# Turning a rounded numerical certificate into a proof: 4 electrons in 4 orbitals of Sc(CH₃)₂⁺ with its Sc–C6 bond stretched to 2.75 Å

Sc(CH₃)₂⁺, linear at the metal, with its Sc–C6 bond stretched from 2.12 to 2.75 Å. Its heavy atoms lie along y. Bond lengths in Å: Sc–C2 2.12. We keep 4 electrons in 4 localized RHF/def2-SVP orbitals, and freeze the other 34. Filled in the mean field: 1 = σ(Sc–C2), 2 = σ(Sc–C6). Empty: 3 = dyz(Sc), 4 = σ*(C2–Sc–C6). Only the repulsion integrals that round to at least 20 millihartree in size are kept, and the mean field of the others is included in h.

H = Σ h_pq E_pq + ½ Σ (pq|rs) (E_pq E_rs − δ_qr E_ps), where E_pq = a†_p↑ a_q↑ + a†_p↓ a_q↓. It is defined by these rounded integrals, in units of 10 millihartree, with h_pq = h_qp and (pq|rs) = (qp|rs) = (rs|pq). Any others are zero.
h11 = −156, h22 = −131, h33 = −138, h44 = −106, h12 = −5, h14 = 2
(11|11) = 54, (11|22) = 17, (11|33) = 35, (11|44) = 32, (22|22) = 44, (22|33) = 27, (22|44) = 31, (33|33) = 56, (33|44) = 36, (44|44) = 33
(14|14) = 7, (24|24) = 7
(11|14) = 7, (11|24) = −4, (22|14) = −4, (22|24) = 7, (33|12) = 2, (33|14) = −7, (33|24) = −5, (44|14) = −2

Proved bounds are rounded outwards, and the gaps between them come from the printed numbers. Means, estimates and other approximate numbers below are rounded one at a time, so a list of them can miss its exact total in the last digit, and one that shows as zero may just be small.

Let E be the lowest energy of 4 electrons with total spin 0. A numerical solver can find a sum of squares that nearly equals H − L, but its output is inexact, so it proves nothing as it stands. The aim is to repair it while giving up as little of L as possible. We keep very few digits here, so that the cost of each step shows.

## A trial state

H is small enough to diagonalize numerically, so we use the ground state and its energy to choose a short trial state, allowing up to nine configurations and 30 determinants in all. For an upper bound, mix these configurations, where |↑20↓⟩ means a†_1↑ a†_2↑ a†_2↓ a†_4↓ acting on the vacuum, and so on:
φ1 = |2200⟩
φ2 = |2002⟩
φ3 = |0202⟩
φ4 = |↑20↓⟩ − |↓20↑⟩
The determinant |2200⟩ has the energy −2·156 − 2·131 + 54 + 44 + 4·17 = −408. By the Slater–Condon rules, the lower triangle of ⟨φi|H + 408|φj⟩ is
φ1: 0
φ2: 7, 85
φ3: 7, 0, 121
φ4: 2, 0, −16, 112
Take ψ = 50 φ1 − 4 φ2 − 3 φ3 − φ4. Then ⟨ψ|H + 408|ψ⟩ = −2635 and ⟨ψ|ψ⟩ = 2527, so E ≤ −408 − 2635/2527 ≤ −409.04.

## The solver's answer

Let e_pqrs = E_pq E_rs − δ_qr E_ps, n_p = E_pp and T_pq = E_pq + E_qp, with numbers in place of subscripts, as in e1123, let N count the electrons, and let S² be the square of their total spin. P_pp = a_p↓ a_p↑ and P_pq = a_q↓ a_p↑ + a_p↓ a_q↑ remove singlet pairs. R_pq = (√2 a_q↑ a_p↑, a_q↓ a_p↑ + a_q↑ a_p↓, √2 a_q↓ a_p↓) removes a triplet pair. Products of vectors are summed over their components. We give the solver a small penalty, refined over three runs, that favours using fewer operators. Here we let the solver use only the P and R and their adjoints. The solver says that H − L ≈ Σ G_XY X†Y + Z, with L = −409.77, where
Z = (N − 4)(−54 + 7 n1 − n2 + 28 n3 + 6.4 n4 + 2 T12 − 7 T14 − 5 T24)
vanishes on the states in question. G should be positive semidefinite, which would make the first part a sum of squares. It has these blocks, shown by their lower triangles.

Block 1:
P11: 0.4
P22: 0.3, 0.2
P44: 2.9, 2, 19.1
P12: 0, 0, 0.4, 0
P14: 0.7, 0.5, 4.2, 0, 1.2
P24: 0.4, 0.2, 3.6, 0.3, −0.6, 6.7

Block 2:
P34: 0.8

Block 3:
R12: 0
R14: 0.1, 3.2
R24: −0.3, −2.2, 8.4

Block 4:
R34: 0.8

Block 5:
P11†: 39.6
P22†: −0.3, 45.8
P44†: 4.1, 5, 1
P12†: −2, −2, −0.4, 5.5
P14†: 13.4, −0.5, 0.8, 0.5, 11.6
P24†: −0.4, 11.7, 1.4, 1.2, −0.4, 9.5

Block 6:
R12†: 5.5
R14†: 0.4, 2.6
R24†: −1.2, 1.2, 0.9

## What is wrong with it

First, the identity isn't exact. To find the error ε = H − L − Z − Σ G X†Y, put everything in normal order, using
P_pr†P_qs = e_pqrs + e_psrq, halved for each P with two equal indices
R_pr†R_qs = e_pqrs − e_psrq
The adjoints of P and R give the same two-electron terms, along with one-electron terms and constants from their commutators. An operator and its adjoint have the same mean in a real state, so we count them together. For example, here are a few coefficients in H, less those in Z and in each block that has them:
e1114: 14 + 14 − 1.4 − 26.8 = −0.2
e2224: 14 + 10 − 0.4 − 23.4 = 0.2
e2244: 31 − 5.4 − 6.7 − 8.4 − 9.5 − 0.9 = 0.1
e2442: 7 − 6.7 + 8.4 − 9.5 + 0.9 = 0.1
e4444: 16.5 − 6.4 − 9.55 − 0.5 = 0.05
Altogether,
ε = 0.17 + 0.4 E12 − 0.4 E24 − 0.2 E44 − 0.2 e1114 + 0.2 e2224 + 0.1 e2244 + 0.1 e2442 + 0.05 e4444

Second, an optimal G has eigenvalues at zero, and rounding pushes some of them below it. The blocks' lowest eigenvalues, rounded down and checked exactly, are −0.097, 0.8, −0.011, 0.8, −0.023 and −0.005.

## The crudest repair

The mean of each E is at most 2 in size, and that of each e at most 4. Adding up the sizes of the coefficients gives ε ≥ 0.17 − 2·1 − 4·0.65 = −4.43. A block whose lowest eigenvalue is −η is at least −η Σ X†X, and each X†X is at most its largest eigenvalue:
block 1: Σ X†X ≤ 1 + 1 + 1 + 2 + 2 + 2 = 9
block 3: Σ X†X ≤ 6 + 6 + 6 = 18
block 5: Σ X†X ≤ 1 + 1 + 1 + 2 + 2 + 2 = 9
block 6: Σ X†X ≤ 6 + 6 + 6 = 18
So E ≥ −409.77 − 4.43 − 9·0.097 − 18·0.011 − 9·0.023 − 18·0.005 = −415.568.

## Using the number of pairs

That allows every term of ε to be as bad as the limits of 2 and 4 permit, all at once, although its mean in ψ is only about 0.18. A better way is to treat ε like a Hamiltonian. For a fixed number of particles it is a constant plus a sum over pairs, with its one-particle part shared among each particle's partners. So it is at least that constant, plus the number of singlet pairs times the lowest singlet eigenvalue of that two-particle matrix, and the same for triplets. Here the electrons form 3 singlet and 3 triplet pairs, and the 4 holes 3 and 3. With the eigenvalues rounded down,
by electrons, ε ≥ 0.17 − 3·0.191 − 3·0.15 = −0.853
by holes, ε ≥ 0.07 − 3·0.238 − 3·0.107 = −0.965

The same method applies to the sum of the terms −η Σ X†X, whose mean in ψ is about −0.48. By electrons, it is at least −0.297 − 3·0.174 + 3·0.033 = −0.72. By holes, it is at least −1.071 − 3·0.002 + 3·0.119 = −0.72. So E ≥ −409.77 − 0.853 − 0.72 = −411.343.

## Letting the pair blocks absorb the errors

An error only matters in the directions where G is nearly zero. Elsewhere G can absorb it for nothing. The blocks of P and R are themselves a two-particle matrix for electrons, and those of their adjoints are one for holes. So add ε, and the terms −η Σ X†X of all the other blocks, to one of these before taking its lowest eigenvalues.
With blocks 1, 2, 3 and 4, by electrons, the sum is at least −0.127 − 3·0.206 − 3·0.036 = −0.853.
With blocks 5 and 6, by holes, the sum is at least −1.001 + 3·0.012 = −0.965.
So E ≥ −409.77 − 0.853 = −410.623.
We try the remaining repairs only by electrons.

## Raising only the cheap diagonal entries

Adding η to every diagonal entry of a block costs η times the mean of Σ X†X. It may be cheaper to raise only the entries that its negative directions need, and among those to prefer an X†X with a small mean in ψ.
In block 5 the means are about 0.00, 0.01, 0.99, 0.00, 0.00 and 0.00. Adding 0.03 for P44† makes it positive.
In block 6 the means are about 0.00, 0.00 and 0.00. Adding 0.01 for R24† makes it positive.
With these in place of the terms in η, the sum by electrons is at least 0.08 − 3·0.215 − 3·0.064 = −0.757. So E ≥ −409.77 − 0.757 = −410.527.

## Writing out the squares instead

Another way to make a block positive is to write it as explicit squares. Complete the square on its largest diagonal entry, round the coefficients, and repeat until only rounding errors are left. Squares are positive however they are rounded, and what is left of the block joins ε.
block 5: 45.8|P22† − 0.01 P11† + 0.11 P44† − 0.04 P12† − 0.01 P14† + 0.26 P24†|² + 39.6|P11† + 0.1 P44† − 0.05 P12† + 0.34 P14† − 0.01 P24†|² + 7.02|P14† − 0.07 P44† + 0.16 P12† − 0.02 P24†|² + 6.4|P24† + 0.02 P44† + 0.26 P12†|² + 4.72|P12† + 0.01 P44†|²
block 6: 5.5|R12† + 0.07 R14† − 0.22 R24†|² + 2.57|R14† + 0.5 R24†|²
With no terms in η, the sum by electrons is then at least 0.12427 − 3·0.293 − 3·0.133 = −1.15373. So E ≥ −409.77 − 1.15373 = −410.92373.

## What each repair costs

| repair | loss from L, in millihartree |
| --- | --- |
| adding up the sizes | 58.0 |
| counting pairs | 15.7 |
| absorbing the errors | 8.53 |
| raising only the cheap entries | 7.57 |
| writing out the squares | 11.5 |

## Result

So, rounding outwards, −410.53 ≤ E ≤ −409.04 is proved for this Hamiltonian. The window is 1.49 wide (about 15 millihartree). Diagonalizing in floating point gives E ≈ −409.07, which isn't part of the proof.

# The same method for the π and unpaired electrons of the radical [CH]1C=C1 with its C3–H6 bond stretched to 2.10 Å

The radical C₃H₃ (SMILES [CH]1C=C1, with its heavy atoms numbered from the left), with its C3–H6 bond stretched from 1.06 to 2.10 Å. Bond lengths in Å: C1–C2, C1–C3 1.47; C2–C3 1.32. We keep 3 electrons in 3 atom-centred combinations of ROHF/6-31G* orbitals of the doublet, and freeze the other 18. They are 1 = sp(C1), 2 = p(C2), 3 = p(C3).

H = Σ h_pq E_pq + ½ Σ (pq|rs) (E_pq E_rs − δ_qr E_ps), where E_pq = a†_p↑ a_q↑ + a†_p↓ a_q↓. It is defined by these rounded integrals, in units of 5 millihartree, with h_pq = h_qp and (pq|rs) = (qp|rs) = (rs|pq). Any others are zero.
h11 = −212, h22 = −204, h33 = −199, h12 = −20, h13 = −20, h23 = −31
(11|11) = 121, (11|22) = 59, (11|33) = 59, (22|22) = 121, (22|33) = 69, (33|33) = 124
(12|12) = 1, (13|13) = 1, (23|23) = 2
(11|12) = −1, (11|13) = −1, (11|23) = 1, (22|12) = 3, (22|13) = 1, (22|23) = −1, (33|12) = 2, (33|13) = 2, (33|23) = −1

Let E be the lowest energy of 3 electrons with total spin 1/2.

## A trial state

H is small enough to diagonalize numerically, so we use the ground state and its energy to choose a short trial state, allowing up to nine configurations and 30 determinants in all. For an upper bound, mix these configurations, where |↑20⟩ means a†_1↑ a†_2↑ a†_2↓ acting on the vacuum, and so on:
φ1 = |↑↑↓⟩ − |↑↓↑⟩
φ2 = |↑20⟩
φ3 = |↑02⟩
φ4 = |2↑0⟩
φ5 = |20↑⟩
φ6 = |0↑2⟩
The determinant |↑↑↓⟩ has the energy −212 − 204 − 199 + 59 + 59 + 69 − 1 = −429. By the Slater–Condon rules, the lower triangle of ⟨φi|H + 429|φj⟩ is
φ1: 4
φ2: −62, 47
φ3: −62, 2, 60
φ4: 20, 18, 0, 39
φ5: 19, 0, 19, −29, 44
φ6: 17, 0, −16, 1, 0, 87
Take ψ = 50 φ1 + 36 φ2 + 31 φ3 − 26 φ4 − 25 φ5 − 2 φ6. Then ⟨ψ|H + 429|ψ⟩ = −429810 and ⟨ψ|ψ⟩ = 8562, so E ≤ −429 − 429810/8562 ≤ −479.19.

## The solver's answer

Here we let the solver use only the P and R and their adjoints. The solver says that H − L ≈ Σ G_XY X†Y + Z, with L = −479.5, where
Z = (N − 3)(−73 + 38 n1 + 15.3 n2 + 16.7 n3 − 5.6 T12 − 7.9 T13 + 3.1 T23) + 3(S² − 0.75)
vanishes on the states in question. G should be positive semidefinite, which would make the first part a sum of squares. It has these blocks, shown by their lower triangles.

Block 1:
P11: 0.2
P22: 2.5, 45.7
P33: −1.9, 7.9, 50.8
P12: −0.5, −5.4, 3, 1
P13: 0.3, 2.7, −3, −0.6, 0.4
P23: −0.3, −18.2, −18.4, 1, 0, 12

Block 2:
R12: 0
R13: 0, 0.2
R23: −0.2, 1, 5.4

Block 3:
P11†: 49.2
P22†: −1.5, 49.3
P33†: 2.9, −5.9, 44.3
P12†: 5.1, 14, −3, 4.7
P13†: 6.6, −2.7, 12.9, −0.5, 4.5
P23†: 0.3, 14.1, 14.2, 3.5, 3.8, 9.8

Block 4:
R12†: 1.6
R13†: −1, 0.7
R23†: −4.3, 2.8, 11.4

## What is wrong with it

First, the identity isn't exact.
For example, here are a few coefficients in H, less those in Z and in each block that has them:
e1111: 60.5 − 35.75 − 0.1 − 24.6 = 0.05
e1122: 59 − 51.8 − 1 − 4.7 − 1.6 = −0.1
e1322: 2 + 15.8 − 2 − 0.4 − 7 − 8.6 = −0.2
e2222: 60.5 − 13.05 − 22.85 − 24.65 = −0.05
e2233: 69 − 30.5 − 12 − 5.4 − 9.8 − 11.4 = −0.1
Altogether,
ε = −0.25 + 0.05 E11 + 0.2 E12 + 0.2 E13 + 0.15 E22 + 0.05 E33 + 0.05 e1111 − 0.1 e1122 − 0.1 e1221 + 0.2 e1231 − 0.2 e1322 − 0.05 e2222 − 0.1 e2233 + 0.2 e2333

Second, an optimal G has eigenvalues at zero, and rounding pushes some of them below it. The blocks' lowest eigenvalues, rounded down and checked exactly, are −0.055, −0.035, −0.027 and −0.053.

## The crudest repair

Adding up the sizes of the coefficients gives ε ≥ −0.25 − 2·0.65 − 4·1 = −5.55. A block whose lowest eigenvalue is −η is at least −η Σ X†X, and each X†X is at most its largest eigenvalue:
block 1: Σ X†X ≤ 1 + 1 + 1 + 2 + 2 + 2 = 9
block 2: Σ X†X ≤ 6 + 6 + 6 = 18
block 3: Σ X†X ≤ 1 + 1 + 1 + 2 + 2 + 2 = 9
block 4: Σ X†X ≤ 6 + 6 + 6 = 18
So E ≥ −479.5 − 5.55 − 9·0.055 − 18·0.035 − 9·0.027 − 18·0.053 = −487.372.

## Using the number of pairs

That allows every term of ε to be as bad as the limits of 2 and 4 permit, all at once, although its mean in ψ is only about −0.07. A better way is to treat ε like a Hamiltonian. Here the electrons form 1.5 singlet and 1.5 triplet pairs, and the 3 holes 1.5 and 1.5. With the eigenvalues rounded down,
by electrons, ε ≥ −0.25 − 1.5·0.196 − 1.5·0.086 = −0.673
by holes, ε ≥ −0.35 − 1.5·0.201 − 1.5·0.029 = −0.695

The same method applies to the sum of the terms −η Σ X†X, whose mean in ψ is about −0.48. By electrons, it is at least −1.197 + 1.5·0.235 + 1.5·0.223 = −0.51. By holes, it is at least −1.125 + 1.5·0.211 + 1.5·0.199 = −0.51. So E ≥ −479.5 − 0.673 − 0.51 = −480.683.

## Letting the pair blocks absorb the errors

The blocks of P and R are themselves a two-particle matrix for electrons, and those of their adjoints are one for holes. So add ε, and the terms −η Σ X†X of all the other blocks, to one of these before taking its lowest eigenvalues.
With blocks 1 and 2, by electrons, the sum is at least −1.447 + 1.5·0.315 + 1.5·0.33 = −0.4795.
With blocks 3 and 4, by holes, the sum is at least −1.475 + 1.5·0.22 + 1.5·0.382 = −0.572.
So E ≥ −479.5 − 0.4795 = −479.9795.
We try the remaining repairs only by electrons.

## Raising only the cheap diagonal entries

In block 3 the means are about 0.00, 0.19, 0.23, 0.40, 0.44 and 1.32. Adding 0.04 for P23† makes it positive.
In block 4 the means are about 1.21, 1.33 and 0.46. Adding 0.09 for R12† and 0.05 for R13† makes it positive.
With these in place of the terms in η, the sum by electrons is at least −1.17 + 1.5·0.26 + 1.5·0.236 = −0.426. So E ≥ −479.5 − 0.426 = −479.926.

## Writing out the squares instead

block 3: 49.3|P22† − 0.03 P11† − 0.12 P33† + 0.28 P12† − 0.05 P13† + 0.29 P23†|² + 49.2|P11† + 0.06 P33† + 0.11 P12† + 0.13 P13† + 0.01 P23†|² + 43.4|P33† − 0.04 P12† + 0.28 P13† + 0.37 P23†|² + 0.17|P12† − 0.16 P13† + 0.5 P23†|²
block 4: 11.4|R23† − 0.38 R12† + 0.25 R13†|²
With no terms in η, the sum by electrons is then at least −1.026434 − 1.5·0.318 + 1.5·0.099 = −1.354934. So E ≥ −479.5 − 1.354934 = −480.854934.

## What each repair costs

| repair | loss from L, in millihartree |
| --- | --- |
| adding up the sizes | 39.4 |
| counting pairs | 5.92 |
| absorbing the errors | 2.40 |
| raising only the cheap entries | 2.13 |
| writing out the squares | 6.77 |

## Result

So, rounding outwards, −479.93 ≤ E ≤ −479.19 is proved for this Hamiltonian. The window is 0.74 wide (about 3.7 millihartree). Diagonalizing in floating point gives E ≈ −479.27, which isn't part of the proof.

# The same method for one C–O σ bond and one unpaired electron of the radical [CH2]OC

The radical C₂H₅O (SMILES [CH2]OC, with its heavy atoms numbered from the left). Bond lengths in Å: C1–O 1.36. We keep 3 electrons in 3 localized ROHF/cc-pVDZ orbitals of the doublet, and freeze the other 22. Filled in the mean field: 1 = σ(C1–O). Half filled: 2 = p(C1). Empty: 3 = σ*(C1–O).

H = Σ h_pq E_pq + ½ Σ (pq|rs) (E_pq E_rs − δ_qr E_ps), where E_pq = a†_p↑ a_q↑ + a†_p↓ a_q↓. It is defined by these rounded integrals, in millihartree, with h_pq = h_qp and (pq|rs) = (qp|rs) = (rs|pq). Any others are zero.
h11 = −2305, h22 = −1236, h33 = −1095, h12 = −2, h13 = 46, h23 = 28
(11|11) = 850, (11|22) = 459, (11|33) = 712, (22|22) = 528, (22|33) = 489, (33|33) = 676
(12|12) = 16, (13|13) = 176, (23|23) = 31
(11|12) = 15, (11|13) = −101, (11|23) = −21, (22|12) = −13, (22|13) = 62, (22|23) = −6, (33|12) = 9, (33|13) = −32, (33|23) = −9
(12|13) = −15, (12|23) = 14, (13|23) = 10

Let E be the lowest energy of 3 electrons with total spin 1/2.

## A trial state

H is small enough to diagonalize numerically, so we use the ground state and its energy to choose a short trial state, allowing up to nine configurations and 30 determinants in all. For an upper bound, mix these configurations, where |2↑0⟩ means a†_1↑ a†_1↓ a†_2↑ acting on the vacuum, and so on:
φ1 = |2↑0⟩
φ2 = |0↑2⟩
φ3 = |↑↓↑⟩ − |↓↑↑⟩
The determinant |2↑0⟩ has the energy −2·2305 − 1236 + 850 + 2·459 − 16 = −4094. By the Slater–Condon rules, the lower triangle of ⟨φi|H + 4094|φj⟩ is
φ1: 0
φ2: 176, 2291
φ3: 21, −90, 2061
Take ψ = 100 φ1 − 8 φ2 − φ3. Then ⟨ψ|H + 4094|ψ⟩ = −138555 and ⟨ψ|ψ⟩ = 10066, so E ≤ −4094 − 138555/10066 ≤ −4107.7.

## The solver's answer

S_pq = ½ a_p† σ a_q, with σ the Pauli matrices, is a spin vector. The solver says that H − L ≈ Σ G_XY X†Y + Z, with L = −4108.3, where
Z = (N − 3)(−975 + 364 n1 + 162 n2 + 378 n3 − 2 T12 + 54 T13 − 27 T23) − 14(S² − 0.75)
vanishes on the states in question. G should be positive semidefinite, which would make the first part a sum of squares. It has these blocks, shown by their lower triangles.

Block 1:
P11: 0
P22: 2, 35
P33: 2, 30, 26
P12: 0, 1, 1, 0
P13: 2, 35, 30, 1, 35
P23: 1, 19, 16, 0, 19, 14

Block 2:
R13: 70
R23: 2, 0

Block 3:
P11†: 68
P22†: 13, 4
P33†: 4, 1, 0
P12†: 12, 2, 1, 2
P13†: −178, −22, −9, −37, 547

Block 4:
n1: 18
E12: 6, 2
E13: −1, 0, 0
n2: −37, −12, 1, 73
E23: −1, 0, 0, 2, 0
n3: 18, 6, −1, −36, −1, 18

Block 5:
S11: 3
S12: 1, 5
S13: −33, −85, 1458
S21: 0, −1, 14, 0
S22: 1, 2, −30, 0, 1
S23: 0, −2, 32, 0, −1, 1
S31: 3, 7, −114, −1, 2, −2, 9
S32: 0, 1, −9, 0, 0, 0, 1, 0
S33: −16, −4, 153, 2, −4, −2, −12, −1, 109

## What is wrong with it

First, the identity isn't exact. To find the error ε = H − L − Z − Σ G X†Y, put everything in normal order, using
P_pr†P_qs = e_pqrs + e_psrq, halved for each P with two equal indices
R_pr†R_qs = e_pqrs − e_psrq
E_qp†E_rs = e_pqrs + δ_qr E_ps
S_qp†S_rs = ¾ δ_qr E_ps − ¼ e_pqrs − ½ e_psrq
For example, here are a few coefficients in H, less those in Z and in each block that has them:
e1113: −202 − 108 − 4 + 356 + 2 − 45 = −1
e1133: 712 − 749 − 35 − 70 − 547 − 36 + 725.5 = 0.5
e1331: 176 − 14 − 35 + 70 − 547 + 350.75 = 0.75
e2222: 264 − 172.5 − 17.5 − 2 − 73 + 0.75 = −0.25
e2333: −18 + 54 − 32 + 2 − 4.5 = 1.5
Altogether,
ε = 2.8 − 1.5 E11 + E12 + 3.5 E13 + 0.5 E23 − 0.5 E33 + 0.75 e1111 − 0.5 e1112 − e1113 + e1122 + 0.5 e1133 − 0.5 e1212 − 0.5 e1213 + 0.25 e1221 − e1222 + 0.5 e1223 − e1231 − e1232 − e1313 + e1322 − 0.5 e1323 + 0.75 e1331 + 0.5 e1332 − 0.5 e1333 − 0.25 e2222 − 1.5 e2223 − 1.5 e2233 − 0.75 e2332 + 1.5 e2333 + 0.25 e3333

Second, an optimal G has eigenvalues at zero, and rounding pushes some of them below it. The blocks' lowest eigenvalues, rounded down and checked exactly, are −0.31, −0.06, −0.96, −0.92 and −0.97.

## The crudest repair

Adding up the sizes of the coefficients gives ε ≥ 2.8 − 2·7 − 4·18.5 = −85.2. A block whose lowest eigenvalue is −η is at least −η Σ X†X, and each X†X is at most its largest eigenvalue:
block 1: Σ X†X ≤ 1 + 1 + 1 + 2 + 2 + 2 = 9
block 2: Σ X†X ≤ 6 + 6 = 12
block 3: Σ X†X ≤ 1 + 1 + 1 + 2 + 2 = 7
block 4: Σ X†X ≤ 4 + 2 + 2 + 4 + 2 + 4 = 18
block 5: Σ X†X ≤ 0.75 + 1.5 + 1.5 + 1.5 + 0.75 + 1.5 + 1.5 + 1.5 + 0.75 = 11.25
So E ≥ −4108.3 − 85.2 − 9·0.31 − 12·0.06 − 7·0.96 − 18·0.92 − 11.25·0.97 = −4231.2025.

## Using the number of pairs

That allows every term of ε to be as bad as the limits of 2 and 4 permit, all at once, although its mean in ψ is only about 3.2. A better way is to treat ε like a Hamiltonian. Here the electrons form 1.5 singlet and 1.5 triplet pairs, and the 3 holes 1.5 and 1.5. With the eigenvalues rounded down,
by electrons, ε ≥ 2.8 − 1.5·3.8 − 1.5·1.94 = −5.81
by holes, ε ≥ −0.2 − 1.5·2.76 − 1.5·0.33 = −4.835

The same method applies to the sum of the terms −η Σ X†X, whose mean in ψ is about −9.8. By electrons, it is at least −6.72 − 1.5·4.68 − 1.5·1.28 = −15.66. By holes, it is at least −14.55 − 1.5·1.81 + 1.5·1.71 = −14.7. So E ≥ −4108.3 − 4.835 − 14.7 = −4127.835.

## Letting the pair blocks absorb the errors

The blocks of P and R are themselves a two-particle matrix for electrons, and those of their adjoints are one for holes. So add ε, and the terms −η Σ X†X of all the other blocks, to one of these before taking its lowest eigenvalues.
With blocks 1 and 2, by electrons, the sum is at least −3.92 − 1.5·4.84 − 1.5·2.72 = −15.26.
With block 3, by holes, the sum is at least −14.75 − 1.5·1.1 + 1.5·1.66 = −13.91.
So E ≥ −4108.3 − 13.91 = −4122.21.
We try the remaining repairs only by holes.

## Raising only the cheap diagonal entries

In block 1 the means are about 0.99, 0.00, 0.01, 0.99, 0.00 and 0.01. Adding 0.3 for P11, 0.8 for P33 and 0.3 for P12 makes it positive.
In block 2 the means are about 0.00 and 0.02. Adding 0.1 for R23 makes it positive.
In block 4 the means are about 3.97, 0.01, 0.01, 1.00, 0.01 and 0.03. Adding 0.6 for n1, 0.7 for E12, 3.1 for E13, 1.3 for n2 and 0.5 for E23 makes it positive.
In block 5 the means are about 0.00, 0.00, 0.01, 0.75, 0.75, 0.00, 1.49, 0.75 and 0.00. Adding 1 for S11, 3 for S12, 0.8 for S21, 0.5 for S22, 1.3 for S23, 0.6 for S31 and 0.4 for S32 makes it positive.
With these in place of the terms in η, the sum by holes is at least −10.1 − 1.5·1.78 + 1.5·0.51 = −12.005. So E ≥ −4108.3 − 12.005 = −4120.305.

## Writing out the squares instead

block 1: 35|P22 + P13 + 0.06 P11 + 0.86 P33 + 0.03 P12 + 0.54 P23|² + 3.79|P23 − 0.04 P11 − 0.07 P33 − 0.15 P12 + 0.03 P13|²
block 2: 70|R13 + 0.03 R23|²
block 4: 73|n2 − 0.51 n1 − 0.16 E12 + 0.01 E13 + 0.03 E23 − 0.49 n3|²
block 5: 1458|S13 − 0.02 S11 − 0.06 S12 + 0.01 S21 − 0.02 S22 + 0.02 S23 − 0.08 S31 − 0.01 S32 + 0.1 S33|² + 94.4|S33 − 0.14 S11 + 0.05 S12 + 0.01 S21 − 0.01 S22 − 0.05 S23|²
With no terms in η, the sum by holes is then at least −4.847007 − 1.5·6.95 − 1.5·1.66 = −17.762007. So E ≥ −4108.3 − 17.762007 = −4126.062007.

## What each repair costs

| repair | loss from L, in millihartree |
| --- | --- |
| adding up the sizes | 123 |
| counting pairs | 19.5 |
| absorbing the errors | 13.9 |
| raising only the cheap entries | 12.0 |
| writing out the squares | 17.8 |

## Result

So, rounding outwards, −4120.4 ≤ E ≤ −4107.7 is proved for this Hamiltonian. The window is 12.7 millihartree wide. Diagonalizing in floating point gives E ≈ −4108.0, which isn't part of the proof.